Ground state of 22 particles with the Yukawa repulsion exp(−2r)/r on an open cylinder

22 identical classical particles lie on the cylinder ρ = 1, 0 ≤ z ≤ 2 (ρ is the distance from the z axis). Each of the 231 pairs adds v = exp(−2r)/r, with r the straight-line distance. Enclose the lowest energy E₀ over all configurations.

Bounds are rounded outwards (lower ones down, upper ones up). Gaps come from the printed bounds.

The tangent in r² at r = 2.05 gives v ≥ 0.028699 − 0.0049054r² (rounded outwards). All points lie in a ball of squared radius 2, so Σ_pairs r² ≤ 968, and E₀ ≥ 1.88. A regular 22-gon at ρ = 1 has the distances 0.285, 0.563, 0.831, 1.081, 1.31, 1.511, 1.683, 1.819, 1.919, 1.98, 2. Unrounded, they give v = 1.99, 0.575, 0.228, 0.106, 0.0556, 0.0322, 0.0205, 0.0145, 0.0112, 0.00964, 0.00916, so E₀ ≤ 67.1.

The best of 600 numerical descents (point group C1), with its particles grouped by place on the meridian, and with distances and energies from the unrounded positions:
particles | ρ | z | azimuths φ (°) | nearest r | Σv within
7 | 1 | 0 | 29 81 132 184 235 286 338 | 0.868 | 1.6911
7 | 1 | 0.97 | 4 55 107 158 209 261 312 | 0.867 | 1.6911
8 | 1 | 2 | 0 45 90 135 180 225 270 315 | 0.76 to 0.77 | 2.7403
Pairs between rows add 2.0803 (1 with 2), 0.2278 (1 with 3), 2.0717 (2 with 3). The total, verified and rounded up, gives E₀ ≤ 10.503.

Let K(x, x′) = Σ_m K_m(s, s′) cos m(φ − φ′), s being the place on the meridian. If each K_m is a positive semidefinite form in a few functions of s, then Σ_ij K, with i = j included, is a sum of squares. Subtracting it and sharing the one-body terms among the pairs gives E₀ ≥ 231 min [v − 2K(x, x′) + W(x) + W(x′)] with W = −K(x, x)/21. With functions adapted to the trial configuration above, a semidefinite program picks K at sampled positions, and the minimum is then bounded rigorously on small cells that cover all positions. Its dual, the relaxed optimum, is a pair distribution that no configuration need have. The table gives its (uncertified) particle count and mean z in zones cut midway between the rows above. Gaps are relative to 22a|v′(a)| = 12.2, with a = 0.867 the median nearest distance.
functions for m = 0, 1, … | relaxed optimum | lower bound | gap | seconds
4 3 2 | 8.84 at 0.02, 4.34 at 1, 8.82 at 1.98 | 6.27 | 35% | 5.7
5 3 3 3 1 | 8.31 at ≈0, 5.39 at 1, 8.3 at 2 | 8.90 | 13% | 6.5
6 5 5 4 4 3 2 | 7.68 at 0.01, 6.65 at 1, 7.67 at 1.99 | 10.280 | 1.8% | 7.3
9 7 7 7 6 6 5 4 3 1 | 7.65 at ≈0, 6.7 at 1, 7.65 at 2 | 10.415 | 0.72% | 9.3
11 10 10 9 9 9 8 7 7 6 5 4 2 | 7.64 at ≈0, 6.72 at 1, 7.64 at 2 | 10.425 | 0.64% | 15

A harmonic costs nothing on a thin ring where its own sum vanishes. On the trial's largest row, the unrounded angles give Σ_ij cos m(φ − φ′) = 0.0003, 3×10⁻⁸, 0, 0, 0, 2×10⁻⁷, 0.02, 63.96, 0.03, 6×10⁻⁶, 0, 0 for m = 1 to 12. Of the best kernel's gap of 0.078 (with shares from unrounded values), 61% is the trial's Σ_ij K, led by m = 0 (54%) and m = 7 (7%). Passing from sampled positions to whole cells loses 6%, and the rest is pairs above the minimum.

The number n of particles with 0.5 < z < 1.5 is 7 in the trial and 6.72 in the best kernel's relaxed optimum. Once n is fixed, pairs with two, one or no particles there can have separate minima. For n = 7 a new kernel gives 21 × 0.051284 + 105 × 0.046269 + 105 × 0.042892 ≥ 10.438. One more kernel is made for n = 0 to 6 together and one for n = 8 to 22 together (69 s in all), and each n takes the best bound from any kernel, the earlier ones included:
n | E, at least
0 to 4 | 10.825
5 | 10.656
6 | 10.447
7 | 10.438
8 | 10.629
9 | 10.827
10 to 22 | 11.014
Bounds above 10.503 rule out all but n = 6 and 7 for a ground state. In all, 10.438 ≤ E₀ ≤ 10.503, a gap of 0.53% against the tangent's 71%.